Density-matrix conditions for a seven-site cluster with 13 bonds in the Hubbard model

The seven sites have one orbital each, and the 13 bonds are 1–2–…–7, 2–5, 2–7, 3–5, 3–6, 3–7, 4–7 and 5–7. The Hamiltonian is H = −t Σ hᵢⱼ + U Σ nᵢ↑nᵢ↓, where hᵢⱼ = Σσ (c†ᵢσ cⱼσ + h.c.) hops along a bond. Here t = 1 and U = 6, so energies are in units of t.

We bound E₀, the lowest energy of this finite lattice model with nine electrons and any spin, by minimizing ⟨H⟩ under conditions that every two-electron density matrix obeys. The dual solutions are verified in interval arithmetic.

Bounds are rounded outwards (lower ones down, upper ones up). Gaps, gains and their percentages come from the printed numbers.

The one-electron levels are −4.191, −0.836, 0, 0.753, 1 (twice) and 2.274, so nine free electrons leave an open shell, with one in the two orbitals at 1. The best determinant found, with Sᶻ = 3/2, gives E₀ ≤ 6.884 and a Lanczos vector of spin 1/2 over 735 determinants gives E₀ ≤ 6.401, a correlation energy of 0.483.

Averaged over spin rotations and the 12 permutations of the sites that preserve H, the one- and two-electron density matrices have 159 distinct entries, which fix ⟨H⟩ and are tied by ⟨Σnᵢ⟩ = 9 and ⟨c†c(Σnᵢ − 9)⟩ = 0. Condition D asks for ⟨A†A⟩ ≥ 0 for every combination A of products cc, which gives blocks of 28 singlet and 21 triplet pairs. Alone, it lets all 36 electron pairs take the ground state of two electrons with the one-body terms divided by 8. That energy is at least −0.8596 for a singlet and −0.6284 for a triplet, so E₀ ≥ 36×(−0.8596) = −30.9456. This puts 7.91 electrons in one orbital.

Q does the same for c†c†, and G for c†c less a constant, with 49 charge and 49 spin operators. T1 and T2 ask for ⟨A†A + AA†⟩ ≥ 0 with A made of ccc or of c†cc, in which three-electron terms cancel; T2 has 343 spin-½ and 147 spin-3/2 operators. Symmetry splits the blocks further.

conditions | largest block | seconds | E₀ ≥ | gap/correlation energy
DQ | 17 | 0.05 | 5.608 | 164%
DG | 27 | 0.07 | 4.232 | 449%
DQG | 27 | 0.08 | 6.053 | 72%
DQG + T1 | 50 | 0.2 | 6.178 | 46%
DQG + T2 terms within a bond | 44 | 0.1 | 6.057 | 71%
DQG + T2 terms on any two sites | 71 | 0.2 | 6.075 | 67%
DQG + T1 + T2 | 155 | 1.2 | 6.294 | 22%
DQG at Sᶻ = ½, without the spin average | 53 | 0.4 | 6.111 | 60%

The optima found violate the missing conditions by these lowest eigenvalues, for A with a unit vector of coefficients over distinct products of spin orbitals.

optimum | Q (singlet, triplet) | G (charge, spin) | T1 (spin ½, 3/2) | T2 (spin ½, 3/2)
D | −3.1, −3.1 | −4.6, −28 | −3.3, −3.3 | −28, −28
DQ | imposed | −0.13, −0.17 | −0.11, −0.056 | −0.23, −0.22
DG | −0.23, −0.050 | imposed | −0.20, −0.011 | −0.24, −0.098
DQG | imposed | imposed | −0.039, −0.011 | −0.072, −0.040
DQG + T1 | imposed | imposed | imposed | −0.037, −0.027

A most violated T2 operator at the DQG optimum has 1%, 70% and 29% of its weight on one, two and three sites. Of the 0.241 that T1 and T2 gain together, T1 alone brings 52% and T2 within bonds 2%. Taking one block out of DQG lowers its unrounded bound by 1.715 for Q's singlets, 0.232 for G's spin block, 0.074 for D's singlets, 0.021 for G's charge block and 0.020 for Q's triplets, and by under 0.001 for D's triplets. Some of the uncertified optimal moments compare with the symmetry-averaged trial state's as follows.

moment | DQ | DQG | all five | trial state
⟨n₁⟩ | 1.310 | 1.314 | 1.365 | 1.352
⟨n₂⟩ | 1.299 | 1.352 | 1.390 | 1.420
⟨n₃⟩ | 1.202 | 1.200 | 1.169 | 1.164
⟨n₄⟩ | 1.392 | 1.367 | 1.369 | 1.367
⟨n₁↑n₁↓⟩ | 0.311 | 0.318 | 0.369 | 0.355
⟨n₂↑n₂↓⟩ | 0.307 | 0.368 | 0.409 | 0.441
⟨n₃↑n₃↓⟩ | 0.210 | 0.212 | 0.189 | 0.190
⟨n₄↑n₄↓⟩ | 0.395 | 0.373 | 0.380 | 0.381
⟨h₁₂⟩ | 1.036 | 0.928 | 0.916 | 0.908
⟨h₂₃⟩ | 0.467 | 0.446 | 0.433 | 0.425
⟨h₃₄⟩ | 0.577 | 0.549 | 0.525 | 0.533
⟨h₃₅⟩ | 0.238 | 0.263 | 0.321 | 0.328
⟨S₁·S₂⟩ | −0.305 | −0.114 | −0.077 | −0.043
⟨S₂·S₃⟩ | −0.090 | −0.095 | −0.091 | −0.117
⟨S₃·S₄⟩ | −0.120 | −0.088 | −0.077 | −0.088
⟨S₃·S₅⟩ | 0.097 | 0.080 | 0.137 | 0.145
natural occupation 4 | 1.083 | 1.068 | 1.058 | 1.024
natural occupation 5 | 1.083 | 1.068 | 1.008 | 1.000
natural occupation 6 | 0.969 | 1.009 | 1.008 | 1.000

As the electron number N varies, the first three rungs give these lower bounds.

N | best determinant | trial spin | E₀ ≤ | DQ | DG | DQG | last gap/correlation energy
5 | −6.572 | 1/2 | −7.231 | −8.319 | −7.601 | −7.548 | 48%
6 | −4.819 | 0 | −5.494 | −7.207 | −6.148 | −6.128 | 94%
7 | −3.022 | 1/2 | −3.438 | −4.920 | −4.062 | −3.929 | 118%
8 | 1.383 | 1 | 0.879 | −0.315 | −0.465 | 0.403 | 94%
9 | 6.884 | 1/2 | 6.401 | 5.608 | 4.232 | 6.053 | 72%
10 | 12.869 | 1 | 12.593 | 12.053 | 9.871 | 12.326 | 97%
11 | 19.488 | 1/2 | 19.079 | 18.762 | 16.448 | 19.014 | 16%